Particular solutions in a convex quadrilateral

The vertices are A(0, 0), B(2, 0), C(1, 2) and D(0, 1), anticlockwise. Enclose the lowest eigenvalues of the continuum −∇² with hard walls.

Bounds are rounded outwards (lower ones down, upper ones up), and the relative error ε is rounded up.

In polar coordinates about a corner, with θ = 0 on the next side and continuous across the polygon, write [ν] = J_ν(2.9r) sin νθ. If ν is a multiple of 180°/angle, this vanishes on both adjacent sides. The sum u of the terms below solves −∇²u = 2.9²u exactly, and is fitted to be small on the walls. Every fit starts from an accurate finite-element estimate of the level.

corner | angle | terms | r, θ at (0.8, 0.8) | value there
A | 90° | 0.13[2] + 1.21[4] + 3.34[6] | 1.131, 45.0° | 0.0014
B | 63.43° | −0.7[2.838] + 0.4[5.675] | 1.442, 29.7° | −0.2988
C | 71.57° | 0.8[2.515] + 0.32[5.030] | 1.217, 35.5° | 0.3644
D | 135° | 1.66[4/3] − 0.85[8/3] + 0.18[4] − 3.5[16/3] | 0.8246, 76.0° | 0.9302

side | u at its midpoint, corner by corner | proved bound on its size along the side
AB | −0.084 + 0.097 = 0.013 | 0.025
BC | 0.143 − 0.139 = 0.004 | 0.031
CD | −0.115 + 0.113 = −0.002 | 0.027
DA | −0.1403 + 0.1440 = 0.0037 | 0.0062

On the disc of radius 0.7 about (0.8, 0.8), the angular mean of u is 0.997 J₀(2.9r), whose square integrates to 0.997²π×0.7²(J₀² + J₁²), with J₀ = 0.207 and J₁ = 0.575 at the rim. So ‖u‖ ≥ 0.755. Then ε = (wall maximum)√area/‖u‖ ≤ 0.031√2.5/0.755 ≤ 0.065, and Moler–Payne puts a level between 2.9²/(1 ± ε), in [7.89, 9.00]. It is λ₁, since finite elements prove λ₂ ≥ 19.6. Longer sums, with the wavenumber refitted, give:

terms | relative error ε | lower | upper | time
16 | 0.014 | 8.24 | 8.49 | 60 ms
24 | 0.00040 | 8.3617 | 8.3685 | 70 ms
32 | 1.9×10⁻⁵ | 8.36492 | 8.36525 | 90 ms
40 | 1.2×10⁻⁶ | 8.365072 | 8.365093 | 0.1 s
48 | 3.0×10⁻⁸ | 8.36508223 | 8.36508274 | 0.1 s

With one corner left out and all 32 terms placed at the others, ε is 0.014 without D (ν = 4/3), 0.00082 without A (ν = 2), 0.00015 without B (ν = 2.838) and 0.00013 without C (ν = 2.515).

Higher levels are enclosed in the same way, and numbered by finite-element bounds on their neighbours.

level | the one before ≤ | the next ≥ | ε, 48 terms | enclosure
2 | 8.37 | 20.4 | 1.3×10⁻⁸ | 19.8281480 to 19.8281486
3 | 19.9 | 34.3 | 4.4×10⁻⁸ | 20.6573863 to 20.6573882
4 | 20.7 | 36.1 | 6.0×10⁻⁷ | 34.925918 to 34.925961